Choosing moments to bound the energy of 1H-azepine in the Hubbard model

The molecule is C₆H₇N, with the SMILES C1=CC=CNC=C1. Its seven heavy atoms, numbered in that order, have one π orbital each, and the seven bonds are 1–2–…–7 and 1–7. The Hamiltonian is H = −t Σ hᵢⱼ + Σ εᵢnᵢ + U Σ nᵢ↑nᵢ↓, where hᵢⱼ = Σσ (c†ᵢσ cⱼσ + h.c.) hops along a bond. Here t = 1 and U = 2, so energies are in units of t. The site energy εᵢ is −2.5 on nitrogen 5, and 0 elsewhere.

E₀ is the lowest energy of this finite lattice model with eight π electrons. Which of 10 families of constraints raise a lower bound on it most?

Bounds are rounded outwards (lower ones down, upper ones up). Unless stated otherwise, gaps and percentages come from the printed numbers.

The Hückel levels are −3.204, −1.690, −1.247, −0.063, 0.445, 1.457 and 1.802, so eight free electrons close a shell below a gap of 0.508, at a total of −12.41. With the interaction, the best determinant found, which breaks spin symmetry with |n↑ − n↓| up to 0.52, gives E₀ ≤ −7.6836, and a Lanczos vector of spin 0 over 1225 determinants gives E₀ ≤ −8.0921. Their difference, 0.4085, serves as the correlation energy.

A ground state makes the matrix ⟨A†B⟩ positive semidefinite for A, B in any list of operators, and has ⟨A†(Σnᵢ − 8)⟩ = 0, so the least ⟨H⟩ under these conditions is a lower bound. The first list has 1, cᵢσ, nᵢ, nᵢ↑nᵢ↓, cᵢ↑cᵢ↓, the spins Sᵢ and their adjoints. Averaging over spin rotations and the symmetry (1↔2, 3↔7, 4↔6) leaves 89 unknown moments, and the bound is −10.3851. No state has the optimal moments found. They make atom 4 empty, single and double with probabilities p₀ = 0.000, p₁ = 1.000 and p₂ = 0.000, for which Cauchy–Schwarz limits √(⟨h₃₄⟩² + ⟨h₄₅⟩²) to √(8p₁)(√p₀ + √p₂) = 0.00, yet they have √(1.764² + 0.420²) = 1.81.

At atom 1 the equations of motion are
  [c₁↑, H] = −c₂↑ − c₇↑ + 2n₁↓c₁↑,
  [n₁↓c₁↑, H] = 2n₁↓c₁↑ − (n₁↓c₂↑ − S⁻₁c₂↓ + c†₂↓c₁↑c₁↓) − (n₁↓c₇↑ − S⁻₁c₇↓ + c†₇↓c₁↑c₁↓).
They suggest some of these 10 candidates, each taken together with adjoints, spin-rotated images and i ↔ j:
- Hubbard operators: nᵢ↓cᵢ↑ on the 7 atoms
- bond hops: c†ᵢσ cⱼσ′ on the 7 bonds
- spin-dressed electrons: Sᶻᵢcⱼ↑ + S⁻ᵢcⱼ↓ on the 7 bonds
- pair-dressed holes: c†ⱼ↓cᵢ↑cᵢ↓ on the 7 bonds
- electron triples: cᵢ↑cᵢ↓cⱼ↑ on the 7 bonds
- distant pair dressings: c†ₖ↓cᵢ↑cᵢ↓ on the 7 pairs i, k two bonds apart
- distant hops: c†ᵢσ cₖσ′ on the 7 pairs i, k two bonds apart
- three-site operators: the spin-½ parts of c†cc, one factor per atom, on the 7 connected triples
- three-site density matrices: ρ ⪰ 0 on the 7 connected triples
- stationarity conditions: ⟨[H, A†B]⟩ = 0, true of any eigenstate, for A and B of the form cᵢ↑ or nᵢ↓cᵢ↑

Each round tries every candidate left. The table gives the share of the remaining gap that it closes, and the best is kept. A row ends when its family is kept. We stop after six rounds. Figures for sets whose bounds aren't printed use unrounded values.

candidate | round 1 | round 2 | round 3 | round 4 | round 5 | round 6
Hubbard operators | 83%
bond hops | 75% | 3% | 12% | 9% | 5% | 5%
spin-dressed electrons | 0% | 67%
pair-dressed holes | 52% | 6% | 10% | 19% | 30%
electron triples | 0% | 0% | 0% | 5% | 0.1% | 0.2%
distant pair dressings | 3% | 11% | 6% | 14% | 14% | 21%
distant hops | 1% | 0% | 8% | 1% | 0% | 0%
three-site operators | 0% | 14% | 55%
three-site density matrices | 76% | 39% | 35% | 26%
stationarity conditions | 0% | 4% | 2% | 5% | 8% | 11%

round | added | moments | largest block | seconds for the kept set | E₀ ≥ | gap/correlation energy
1 | Hubbard operators | 122 | 8 | 0.09 | −8.4772 | 94%
2 | spin-dressed electrons | 234 | 15 | 0.1 | −8.2205 | 31%
3 | three-site operators | 950 | 36 | 3.1 | −8.1498 | 14%
4 | three-site density matrices | 1077 | 36 | 4.1 | −8.1348 | 10%
5 | pair-dressed holes | 1348 | 43 | 6.3 | −8.1222 | 7.4%
6 | distant pair dressings | 1674 | 50 | 9.0 | −8.1160 | 5.9%

The spin-dressed electrons work together with the Hubbard operators: they raise the bound by under 0.001 in round 1, but by 0.2567 in round 2. Once the Hubbard operators are in, the gain from three-site density matrices falls from 1.740 to 0.152. Leaving one family out of the final set multiplies its gap by 1.82 (Hubbard operators), 3.1 (spin-dressed electrons), 2.1 (three-site operators), 1.61 (three-site density matrices), 1.54 (pair-dressed holes) and 1.26 (distant pair dressings).

Here are some uncertified moments of the optima found, beside the symmetry-averaged trial state's. Spin correlations are left out where the energy needn't fix them yet.

moment | round 1 | round 2 | round 6 | trial state
⟨n₁⟩ | 1.046 | 1.031 | 1.023 | 1.021
⟨n₃⟩ | 1.064 | 1.068 | 1.071 | 1.072
⟨n₄⟩ | 1.016 | 0.996 | 0.995 | 0.989
⟨n₅⟩ | 1.748 | 1.810 | 1.823 | 1.835
⟨n₁↑n₁↓⟩ | 0.156 | 0.164 | 0.168 | 0.170
⟨n₃↑n₃↓⟩ | 0.176 | 0.192 | 0.199 | 0.203
⟨n₄↑n₄↓⟩ | 0.119 | 0.140 | 0.146 | 0.147
⟨n₅↑n₅↓⟩ | 0.749 | 0.814 | 0.828 | 0.839
⟨h₁₂⟩ | 1.242 | 1.392 | 1.442 | 1.480
⟨h₁₇⟩ | 1.040 | 0.872 | 0.821 | 0.783
⟨h₃₄⟩ | 1.336 | 1.484 | 1.513 | 1.556
⟨h₄₅⟩ | 0.711 | 0.600 | 0.576 | 0.552
⟨S₁·S₂⟩ | – | −0.401 | −0.375 | −0.385
⟨S₁·S₇⟩ | – | −0.181 | −0.135 | −0.116
⟨S₃·S₄⟩ | – | −0.411 | −0.401 | −0.412
⟨S₄·S₅⟩ | – | −0.037 | −0.031 | −0.026

The mean occupations per one-electron orbital, each rounded on its own, are:

level | round 1 | round 2 | round 6 | trial state
−3.204 | 1.994 | 1.988 | 1.988 | 1.990
−1.690 | 1.975 | 1.953 | 1.947 | 1.947
−1.247 | 1.945 | 1.932 | 1.926 | 1.919
−0.063 | 1.357 | 1.661 | 1.705 | 1.766
0.445 | 0.618 | 0.345 | 0.301 | 0.243
1.457 | 0.068 | 0.063 | 0.070 | 0.075
1.802 | 0.044 | 0.058 | 0.062 | 0.059

With the multipliers checked in interval arithmetic, the families kept give −8.1160 ≤ E₀ ≤ −8.0921.